Exactly solvable pieces for the SU(3) Heisenberg model on the breathing pyrochlore lattice, J = (1, 1/2)

SU(3) spins, each with three colours, sit on the infinite breathing pyrochlore lattice. Its 3D cell has four sites (A1 to A4), and A2(0,0,1) is A2 shifted by (0,0,1) cells. Each cell's twelve bonds form two symmetry classes:
class 1, J₁ = 1: A1–A2, A1–A3, A1–A4, A2–A3, A2–A4, A3–A4 (making tetrahedra)
class 2, J₂ = 1/2: A1–A2(0,0,1), A1–A3(0,−1,0), A1–A4(−1,0,0), A2–A3(0,−1,−1), A2–A4(−1,0,−1), A3–A4(−1,1,0) (making tetrahedra)
H = Σ J Pᵢⱼ counts each bond once, and Pᵢⱼ swaps two sites' colours. Bound the ground-state energy per site, e.

Decimal bounds are rounded outwards (lower ones down, upper ones up). Gaps and percentages come from the printed numbers.

Let pₖ be the mean of ⟨P⟩ over class k. The classes have 3/2 and 3/2 bonds per site, so e = (3/2)p₁ + (3/4)p₂. An operator inequality on a small piece, averaged over its symmetry copies, constrains p₁ and p₂ in any state. Minimizing e under such constraints gives a lower bound. A piece's sites are numbered as listed. The sum C of all swaps within a set equals Σ (column − row) over the boxes of its Young diagram, which has at most three rows, and subsets' diagrams combine by the Littlewood–Richardson rule. Diagrams are given by row lengths, in the order of the C terms.

Single bonds allow −1 ≤ p₁, p₂ ≤ 1, so e ≥ −9/4, with the optimum p = (−1, −1).

Stars.
(a) On the four-arm star {A1, A2, A3, A4, A2(0,0,1)}, P₁₂+P₁₃+P₁₄+P₁₅ = C(1…5) − C(2…5) has minimum −2, at [2,2,1] [2,2] (C = −2, 0) and [3,1,1] [3,1] (C = 0, 2), and next −1, at [4,1] [4] (C = 5, 6). Its bonds 1–2, 1–3, 1–4 (class 1) and 1–5 (class 2) give 3p₁ + p₂ ≥ −2, which the last optimum's −4 violates.
(b) On the six-arm star {A1, A2, A3, A4, A2(0,0,1), A3(0,−1,0), A4(−1,0,0)}, P₁₂+P₁₃+P₁₄+P₁₅+P₁₆+P₁₇ = C(1…7) − C(2…7) has minimum −2, at [3,3,1] [3,3] (C = 1, 3), [4,2,1] [4,2] (C = 3, 5) and [5,1,1] [5,1] (C = 7, 9), and next −1. Its bonds 1–2, 1–3, 1–4 (class 1) and 1–5, 1–6, 1–7 (class 2) give 3p₁ + 3p₂ ≥ −2, which the last optimum's −6 violates.
By (a) and (b), e = (3/8)(3p₁ + p₂) + (1/8)(3p₁ + 3p₂) ≥ −3/4 − 1/4 = −1, now at p = (−2/3, 0).

Simplices.
(c) On the tetrahedron {A1, A2, A3, A4}, P₁₂+P₁₃+P₁₄+P₂₃+P₂₄+P₃₄ = C(1…4) has minimum −2, at [2,1,1], and next 0, at [2,2]. Its six bonds of class 1 give 6p₁ ≥ −2, which the last optimum's −4 violates.
By (b) and (c), e = (1/4)(3p₁ + 3p₂) + (1/8)(6p₁) ≥ −1/2 − 1/4 = −3/4, now at p = (−1/3, −1/3).

Complete multipartite pieces.
(d) On the square {A1, A2, A3, A4} (opposite corners first), P₁₃+P₁₄+P₂₃+P₂₄ = C(1…4) − C(3,4) − C(1,2) has minimum −2, at [2,1,1] [2] [1,1] (C = −2, 1, −1) and [2,2] [2] [2] (C = 0, 1, 1), up to swapping like groups of sites, and next 0, for example at [2,1,1] [1,1] [1,1] (C = −2, −1, −1). Its four bonds of class 1 give 4p₁ ≥ −2, which the last optimum's −4/3 satisfies.
They gain nothing, as p = (−1/3, −1/3) still satisfies both inequalities kept for these pieces. The other is 4p₂ ≥ −2, from equal weights on the square {A1, A2(0,0,1), A3(0,−1,0), A4(−1,0,0)} (opposite corners first).

Pieces with weighted inner bonds.
(e) On the 7-site piece {A1, A2, A3, A4, A2(0,0,1), A3(0,−1,0), A4(−1,0,0)}, 3(P₁₂+P₁₃+P₁₄+P₁₅+P₁₆+P₁₇) + P₂₃+P₂₄+P₃₄+P₅₆+P₅₇+P₆₇ = 3C(1…7) − 3C(2…7) + C(5…7) + C(2…4) has minimum −6, at [3,2,2] [3,2,1] [2,1] [1³] (C = −1, 0, 0, −3), [3,3,1] [3,3] [2,1] [2,1] (C = 1, 3, 0, 0) and [4,2,1] [4,2] [2,1] [2,1] (C = 3, 5, 0, 0), up to swapping like groups of sites, and next −3. Its six class-1 and six class-2 bonds, counted with their weights, give 12p₁ + 12p₂ ≥ −6, which the last optimum's −8 violates.
By (c) and (e), e = (1/8)(6p₁) + (1/16)(12p₁ + 12p₂) ≥ −1/4 − 3/8 = −5/8, now at p = (−1/3, −1/6).

Trial states give upper bounds.
A group of n sites, antisymmetrized in n colours, has P = −1 inside. Between groups of n and m sites with s colours in common, ⟨P⟩ = s/(nm).
Colour {A1, A3} with 1,2, {A2, A4} with 1,3, {A1(0,0,1), A2(0,0,1)} with 2,3 and {A3(0,0,1), A4(0,0,1)} with 1,3, and repeat by (1,0,0), (1,−1,1) and (0,1,1). Then p₁ = (4 × (−1) + 8 × 1/4)/12 = −1/6 and p₂ = (10 × 1/4 + 2 × 1/2)/12 = 7/24, so e ≤ −1/32 = −0.03125.
Colour {A1, A3, A4} with 1,2,3, {A2, A1(0,0,−1)} with 1,2 and {A2(0,0,1), A3(0,0,1), A4(0,0,1)} with 1,2,3, and repeat by (1,0,0), (1,−1,1) and (0,1,1). Then p₁ = (6 × (−1) + 6 × 1/3)/12 = −1/3 and p₂ = (−1 + 11 × 1/3)/12 = 2/9, so e ≤ −1/3 < −0.3333.
Random colours have e = 3/4, and the second state gains 13/12 on that.

Each row keeps the pieces above it, except in the last column. Gaps run from the exact fractions above to the −1/3 of the second state, relative to that gain.
pieces added | inequalities kept for these pieces (the strongest for each left side) | e ≥ | gap | e ≥ from these and single bonds
single bonds | 4 | −2.2500 | 177% | −2.2500
stars | 7 | −1.0000 | 62% | −1.0000
simplices | 2 | −0.7500 | 38% | −0.7500
complete multipartite pieces | 2 | −0.7500 | 38% | −1.1250
pieces with weighted inner bonds | 22 | −0.6250 | 27% | −0.6563
The last column also rests on:
  6p₂ ≥ −2, from equal weights on the tetrahedron {A1, A2(0,0,1), A3(0,−1,0), A4(−1,0,0)}
  15p₁ + 3p₂ ≥ −6, from weights 3 (1–2, 1–3, 1–4, 1–5) and 2 (3–4, 3–5, 4–5) on the 5-site piece {A1, A2(0,0,1), A2, A3, A4}
  for simplices, e = (1/8)(6p₂) + (1/4)(6p₁) ≥ −1/4 − 1/2 = −3/4
  for complete multipartite pieces, e = (3/8)(4p₁) + (3/16)(4p₂) ≥ −3/4 − 3/8 = −9/8
  for pieces with weighted inner bonds, e = (1/16)(15p₁ + 3p₂) + (3/64)(12p₁ + 12p₂) ≥ −3/8 − 9/32 = −21/32
Of the inequalities kept in all rows together, 25 aren't printed above, as no bound in the table needs them.

So −0.6250 ≤ e ≤ −0.3333. The second state leaves slack 0 in (c) and 14/3 in (e). Multiplied by 1/8 and 1/16, that is 0% and 100% of the gap of 7/24. With e ≤ −1/3, single bonds and the lettered inequalities force −0.334 ≤ p₁ ≤ 0.056; −0.556 ≤ p₂ ≤ 0.223.

Varying J₂ alone also uses:
  6p₂ ≥ −2, as above
The bound is then a broken line:
J₂ | optimal p | e ≥
0 to 1 | (−1/3, −1/6) | −1/2 − (1/4)J₂
1 to 2 | (−1/6, −1/3) | −1/4 − (1/2)J₂